Squares of spin sums for a Heisenberg magnet on a graph of seven sites and twelve bonds

Site i has spin sᵢ and spin vector Sᵢ (ħ = 1). Enclose the lowest eigenvalue E₀ of
  (a) H = S₁·S₂ + S₁·S₃ + 2S₂·S₄ + 2S₂·S₅ + 2S₂·S₆ + 2S₂·S₇ + 2S₃·S₄ + 2S₃·S₅ + 2S₃·S₆ + 2S₃·S₇ + S₄·S₆ + S₅·S₇, with all spins 5/2
  (b) H = S₁·S₂ + S₁·S₃ + S₂·S₄ + S₂·S₅ + S₂·S₆ + S₂·S₇ + S₃·S₄ + S₃·S₅ + S₃·S₆ + S₃·S₇ + S₄·S₆ + S₅·S₇, with spin 5/2 on sites 1, 4, 5, 6 and 7; 2 on sites 2 and 3

Bounds are rounded outwards (lower ones down, upper ones up). Percentages come from the rounded numbers as printed, and those for product states are rounded up.

(a) Each Sᵢ² is a number, so any diagonal may be added to the matrix of couplings. The diagonal (2, 9, 9, 3, 3, 3, 3) makes it positive semidefinite:
  2H + 2S₁² + 9S₂² + 9S₃² + 3S₄² + 3S₅² + 3S₆² + 3S₇² = (1/2)(2S₁ + S₂ + S₃)² + (1/3)(2S₂ + 2S₃ + 3S₄ + S₆)² + (2/3)(S₂ + S₃ + 2S₆)² + (1/3)(2S₂ + 2S₃ + 3S₅ + S₇)² + (2/3)(S₂ + S₃ + 2S₇)² + (9/2)(S₂ − S₃)².
So E₀ ≥ −[2·(35/4) + 9·(35/4) + 9·(35/4) + 3·(35/4) + 3·(35/4) + 3·(35/4) + 3·(35/4)]/2 = −140. Not every square can vanish:
  (2S₁ + S₂ + S₃)² ≥ 5. With A = S₁ and B = S₂ + S₃ it equals 2(A + B)² + 2A² − B², which is least when A + B, A and B have the spins 3/2, 5/2 and 4.
  (S₂ + S₃ + 2S₆)² ≥ 5. With A = S₂ + S₃ and B = S₆ it equals 2(A + B)² − A² + 2B², which is least when the spins are 3/2, 4 and 5/2.
  (S₂ + S₃ + 2S₇)² ≥ 5. With A = S₂ + S₃ and B = S₇ it equals 2(A + B)² − A² + 2B², which is least when the spins are 3/2, 4 and 5/2.
  (S₂ − S₃)² ≥ 5. With A = S₂ and B = S₃ it equals −(A + B)² + 2A² + 2B², which is least when the spins are 5, 5/2 and 5/2.
This adds [(1/2)·5 + (2/3)·5 + (2/3)·5 + (9/2)·5]/2, and E₀ ≥ −745/6 ≥ −124.1667.

For an upper bound, take coherent spins in a plane, with sites 1 to 7 at 0°, 180°, 180°, 0°, 0°, 0°, 0°. Each bond gives its coupling times sᵢsⱼ times a cosine. Leaving out any zeros, ⟨H⟩ = (25/4)·(−1) + (25/4)·(−1) + (25/2)·(−1) + (25/2)·(−1) + (25/2)·(−1) + (25/2)·(−1) + (25/2)·(−1) + (25/2)·(−1) + (25/2)·(−1) + (25/2)·(−1) + 25/4 + 25/4 = −100. For classical vectors of lengths sᵢ the same identity gives H ≥ −100, so this is a classical ground state.

To do better, take the state with
  S₁ + S₄ + S₅ + S₆ + S₇ (spin 25/2) and S₂ + S₃ (spin 5) coupled to spin 15/2 up, with scalar product −135/2 and ⟨S₁ᶻ⟩ = ⟨S₄ᶻ⟩ = ⟨S₅ᶻ⟩ = ⟨S₆ᶻ⟩ = ⟨S₇ᶻ⟩ = 81/34, ⟨S₂ᶻ⟩ = ⟨S₃ᶻ⟩ = −75/34
In a group of sites at its largest spin p, Sᵢ acts as sᵢ/p times the group's spin, and an inner bond gives sᵢsⱼ. The moments follow from a rule: if spins p and q are coupled to total spin S with Sᶻ = S, the first has the mean z component [S(S+1) + p(p+1) − q(q+1)]/(2S + 2). This gives ⟨H⟩ = −27/4 − 27/4 + 2·(−27/4) + 2·(−27/4) + 2·(−27/4) + 2·(−27/4) + 2·(−27/4) + 2·(−27/4) + 2·(−27/4) + 2·(−27/4) + 25/4 + 25/4 = −109.

Hence −124.1667 ≤ E₀ ≤ −109, a gap of 14% of the trial energy's depth below the spectrum's mean (at 0).

(b) The diagonal (2, 5, 5, 1, 1, 1, 1) makes the couplings positive semidefinite:
  2H + 2S₁² + 5S₂² + 5S₃² + S₄² + S₅² + S₆² + S₇² = (1/2)(2S₁ + S₂ + S₃)² + (S₂ + S₃ + S₄ + S₆)² + (S₂ + S₃ + S₅ + S₇)² + (5/2)(S₂ − S₃)².
So E₀ ≥ −[2·(35/4) + 5·6 + 5·6 + 35/4 + 35/4 + 35/4 + 35/4]/2 = −225/4 = −56.25. Also
  (2S₁ + S₂ + S₃)² ≥ 5. With A = S₁ and B = S₂ + S₃ it equals 2(A + B)² + 2A² − B², which is least when the spins are 3/2, 5/2 and 4.
  (S₂ − S₃)² ≥ 4. With A = S₂ and B = S₃ it equals −(A + B)² + 2A² + 2B², which is least when the spins are 4, 2 and 2.
This adds [(1/2)·5 + (5/2)·4]/2, and E₀ ≥ −50.

For an upper bound, take coherent spins in a plane, with sites 1 to 7 at 0°, 180°, 180°, 30°, 30°, 330°, 330°. Then ⟨H⟩ = 5·(−1) + 5·(−1) + 5·(−√3/2) + 5·(−√3/2) + 5·(−√3/2) + 5·(−√3/2) + 5·(−√3/2) + 5·(−√3/2) + 5·(−√3/2) + 5·(−√3/2) + (25/4)·(1/2) + (25/4)·(1/2) = −15/4 − 20√3 ≤ −38.3910. For classical vectors the same identity gives H ≥ −155/4, so no product state is more than 1.0% deeper.

To do better, take the state with
  S₂ + S₃ (spin 4) and S₁ + S₄ + S₅ + S₆ + S₇ (spin 25/2) coupled to spin 17/2 up, with scalar product −54 and ⟨S₁ᶻ⟩ = ⟨S₄ᶻ⟩ = ⟨S₅ᶻ⟩ = ⟨S₆ᶻ⟩ = ⟨S₇ᶻ⟩ = 459/190, ⟨S₂ᶻ⟩ = ⟨S₃ᶻ⟩ = −34/19
This gives ⟨H⟩ = −27/5 − 27/5 − 27/5 − 27/5 − 27/5 − 27/5 − 27/5 − 27/5 − 27/5 − 27/5 + 25/4 + 25/4 = −83/2 = −41.5.

Hence −50 ≤ E₀ ≤ −41.5, a gap of 20% of the trial energy's depth below the spectrum's mean (at 0).